A sum of squares for the transverse-field Ising model on a strip of three triangles

Each site has a spin ½ with Pauli matrices X, Y, Z, and a string is a product of these. Enclose the lowest eigenvalue E₀ of
  (a) H = Z₁Z₂ + Z₁Z₃ + Z₂Z₃ + Z₂Z₄ + Z₃Z₄ + Z₃Z₅ + Z₄Z₅ − X₁ − X₂ − X₃ − X₄ − X₅
  (b) H = 3Z₁Z₂ + 3Z₁Z₃ + 3Z₂Z₃ + 3Z₂Z₄ + 3Z₃Z₄ + 3Z₃Z₅ + 3Z₄Z₅ − X₁ − X₂ − X₃ − X₄ − X₅

Bounds are rounded outwards (lower ones down, upper ones up). Unless stated otherwise, percentages come from the rounded numbers as printed.

(a) Giving each term its own lowest eigenvalue, E₀ ≥ −12. The aim is to write the energy as a constant plus squares A†A, whose means cannot be negative. H is unchanged by the site permutation (1 5)(2 4). Average the ground state over the group that this generates, and write ≃ between operators that then have equal means. Then H ≃ 2Z₁Z₂ + 2Z₁Z₃ + 2Z₂Z₃ + Z₂Z₄ − 2X₁ − 2X₂ − X₃. In A†A, two strings with real coefficients leave a cross term only if they commute, and a relative factor i reverses that. Take
  A₁ = 4 + 4Z₂Z₃ + 10Z₂Z₄ + Z₃Z₄ − 9iZ₂Y₄ + iZ₃Y₄ + iZ₄Y₅ + 3Z₂Z₅
    A₁†A₁ = 225 + 34Z₂Z₃ + 88Z₂Z₄ + 88Z₃Z₄ + 24Z₂Z₅ + 24Z₃Z₅ − 178X₄ + 2Z₂Z₃X₄ + 60Z₄Z₅ + 6Z₂Z₃Z₄Z₅ + 6Z₂Z₄X₅ ≃ 225 + 122Z₂Z₃ + 88Z₂Z₄ + 24Z₁Z₄ + 24Z₁Z₃ − 178X₂ + 2Z₂Z₃X₄ + 60Z₁Z₂ + 6Z₁Z₂Z₃Z₄ + 6X₁Z₂Z₄
  A₂ = 8 + Z₃Z₄ − 9X₃ + 2iY₁Z₃ + 3iY₃Z₅
    A₂†A₂ = 159 + 16Z₃Z₄ − 144X₃ + 6X₃Z₄Z₅ − 36Y₁Y₃ + 54Z₃Z₅ ≃ 159 + 16Z₂Z₃ − 144X₃ + 6Z₁Z₂X₃ − 36Y₁Y₃ + 54Z₁Z₃
  A₃ = 10 + 2Z₁Z₂ + 6Z₁Z₃ + 2Z₂Z₃ − 9X₁ + 3iY₁Z₂ − iZ₁Y₃ − Z₁Z₄
    A₃†A₃ = 236 + 118Z₁Z₂ + 128Z₁Z₃ + 64Z₂Z₃ − 168X₁ − 20Z₁Z₄ − 4Z₂Z₄ − 12X₃ − 12Z₃Z₄ − 4Z₁Z₂X₃ − 4Z₁Z₂Z₃Z₄ + 18Y₁Y₃ − 6X₁Z₂Z₄ ≃ 236 + 118Z₁Z₂ + 128Z₁Z₃ + 52Z₂Z₃ − 168X₁ − 20Z₁Z₄ − 4Z₂Z₄ − 12X₃ − 4Z₁Z₂X₃ − 4Z₁Z₂Z₃Z₄ + 18Y₁Y₃ − 6X₁Z₂Z₄
Let W = 2A₁†A₁ + A₂†A₂ + 2A₃†A₃, and compare it with the energy term by term:
operator | coefficient in W | in 180H
Z₁Z₂ | 2·60 + 2·118 = 356 | 360
Z₁Z₃ | 2·24 + 54 + 2·128 = 358 | 360
Z₂Z₃ | 2·122 + 16 + 2·52 = 364 | 360
Z₂Z₄ | 2·88 + 2·(−4) = 168 | 180
X₁ | 2·(−168) = −336 | −360
X₂ | 2·(−178) = −356 | −360
X₃ | −144 + 2·(−12) = −168 | −180
Z₁Z₄ | 2·24 + 2·(−20) = 8 | 0
Z₂Z₃X₄ | 2·2 = 4 | 0
Z₁Z₂Z₃Z₄ | 2·6 + 2·(−4) = 4 | 0
X₁Z₂Z₄ | 2·6 + 2·(−6) = 0 | 0
Z₁Z₂X₃ | 6 + 2·(−4) = −2 | 0
Y₁Y₃ | −36 + 2·18 = 0 | 0
1 | 2·225 + 159 + 2·236 = 1081 | 0
So 180H ≃ W − 1081 + 4Z₁Z₂ + 2Z₁Z₃ − 4Z₂Z₃ + 12Z₂Z₄ − 24X₁ − 4X₂ − 12X₃ − 8Z₁Z₄ − 4Z₂Z₃X₄ − 4Z₁Z₂Z₃Z₄ + 2Z₁Z₂X₃. As ⟨W⟩ ≥ 0 and no string's mean exceeds 1 in size, E₀ ≥ (−1081 − 4 − 2 − 4 − 12 − 24 − 4 − 12 − 8 − 4 − 4 − 2)/180 = −6.45.

For an upper bound, start from the state with X₁ = X₂ = X₃ = X₄ = X₅ = 1. With c = cos θ and s = sin θ, U = exp(iθG/2) has U†PU = cP + i·sPG if P anticommutes with G. Apply U in turn for
  G = Z₂Y₄, c₁ = 15/17, s₁ = −8/17
  G = Z₄Y₅, c₂ = 15/17, s₂ = −8/17
  G = Y₁Z₂, c₃ = 15/17, s₃ = −8/17
  G = Y₁Z₃, c₄ = 12/13, s₄ = −5/13
Only products of the fixed strings have nonzero means in the starting state, so ⟨Z₁Z₂⟩ = s₃c₄ = −96/221, ⟨Z₁Z₃⟩ = c₃s₄ = −75/221, ⟨Z₂Z₃⟩ = ⟨Z₃Z₄⟩ = ⟨Z₃Z₅⟩ = 0, ⟨Z₂Z₄⟩ = s₁ = −8/17, ⟨Z₄Z₅⟩ = s₂ = −8/17, ⟨X₁⟩ = c₃c₄ = 180/221, ⟨X₂⟩ = c₁c₃ = 225/289, ⟨X₃⟩ = c₄ = 12/13, ⟨X₄⟩ = c₁c₂ = 225/289, ⟨X₅⟩ = c₂ = 15/17. This gives ⟨H⟩ = −96/221 − 75/221 − 8/17 − 8/17 − 180/221 − 225/289 − 12/13 − 225/289 − 15/17 ≤ −5.8919.

Hence −6.45 ≤ E₀ ≤ −5.8919, a gap of 9.5% of the trial energy's depth below the spectrum's mean (at 0). Numerically (uncertified) E₀ ≈ −6.1402, so the lower bound has 56% of the slack. Of the unrounded lower bound's slack in the ground state, in shares rounded to add up, the squares in turn hold 19%, 7%, 9%, and the leftover terms 65%.

(b) Term by term, E₀ ≥ −26. Average as before. Then H ≃ 6Z₁Z₂ + 6Z₁Z₃ + 6Z₂Z₃ + 3Z₂Z₄ − 2X₁ − 2X₂ − X₃. Take
  A₁ = 2 − 3X₃ + iY₁Z₃
    A₁†A₁ = 14 − 12X₃ − 6Y₁Y₃
  A₂ = 6 + 6Z₃Z₄ + 3Z₃Z₅ + 9Z₄Z₅ − iY₃Z₄ + iZ₃Y₅ − 3iZ₄Y₅
    A₂†A₂ = 173 + 120Z₃Z₄ + 144Z₃Z₅ + 144Z₄Z₅ − 12X₃ − 6X₃Z₄Z₅ − 48X₅ + 6Y₃Y₅ ≃ 173 + 120Z₂Z₃ + 144Z₁Z₃ + 144Z₁Z₂ − 12X₃ − 6Z₁Z₂X₃ − 48X₁ + 6Y₁Y₃
  A₃ = 6 + Z₂Z₃ + 6Z₂Z₄ − 4X₂
    A₃² = 89 + 12Z₂Z₃ + 72Z₂Z₄ − 48X₂ + 12Z₃Z₄ ≃ 89 + 24Z₂Z₃ + 72Z₂Z₄ − 48X₂
Let W = A₁†A₁ + A₂†A₂ + A₃²:
operator | in W | in 24H
Z₁Z₂ | 144 | 144
Z₁Z₃ | 144 | 144
Z₂Z₃ | 120 + 24 = 144 | 144
Z₂Z₄ | 72 | 72
X₁ | −48 | −48
X₂ | −48 | −48
X₃ | −12 − 12 = −24 | −24
Y₁Y₃ | −6 + 6 = 0 | 0
Z₁Z₂X₃ | −6 | 0
1 | 14 + 173 + 89 = 276 | 0
So 24H ≃ W − 276 + 6Z₁Z₂X₃. Thus E₀ ≥ (−276 − 6)/24 = −47/4 = −11.75.

For an upper bound, take these blocks side by side (unnormalized, with Z = 1 on ↑):
  |↑↑↑⟩ + 5|↑↓↑⟩ + 7|↓↑↑⟩ + 5|↓↑↓⟩ + 7|↓↓↑⟩ + |↓↓↓⟩ on sites 1, 3 and 5, with ⟨X₁⟩ = ⟨X₅⟩ = 14/25, ⟨Z₁⟩ = −49/75, ⟨X₃⟩ = 59/75, ⟨Z₃⟩ = 0, ⟨Z₅⟩ = 49/75, ⟨Z₁Z₃⟩ = ⟨Z₃Z₅⟩ = −8/25
  |↑↑⟩ + 7|↑↓⟩ + |↓↓⟩ on sites 2 and 4, with ⟨X₂⟩ = ⟨X₄⟩ = 14/51, ⟨Z₂⟩ = 49/51, ⟨Z₄⟩ = −49/51, ⟨Z₂Z₄⟩ = −47/51
A term's mean is the product of its parts' means in the blocks. This gives ⟨H⟩ = 3·(−49/75)·(49/51) + 3·(−8/25) + 3·(−47/51) + 3·(−8/25) + 3·(−49/51)·(49/75) − 14/25 − 14/51 − 59/75 − 14/51 − 14/25 = −818/75 ≤ −10.9066.

Hence −11.75 ≤ E₀ ≤ −10.9066, a gap of 7.7% of the trial energy's depth below the spectrum's mean (at 0). Numerically E₀ ≈ −11.1761, so the lower bound has 68% of the slack. The squares hold 18%, 17%, 47%, and the leftover terms 18%.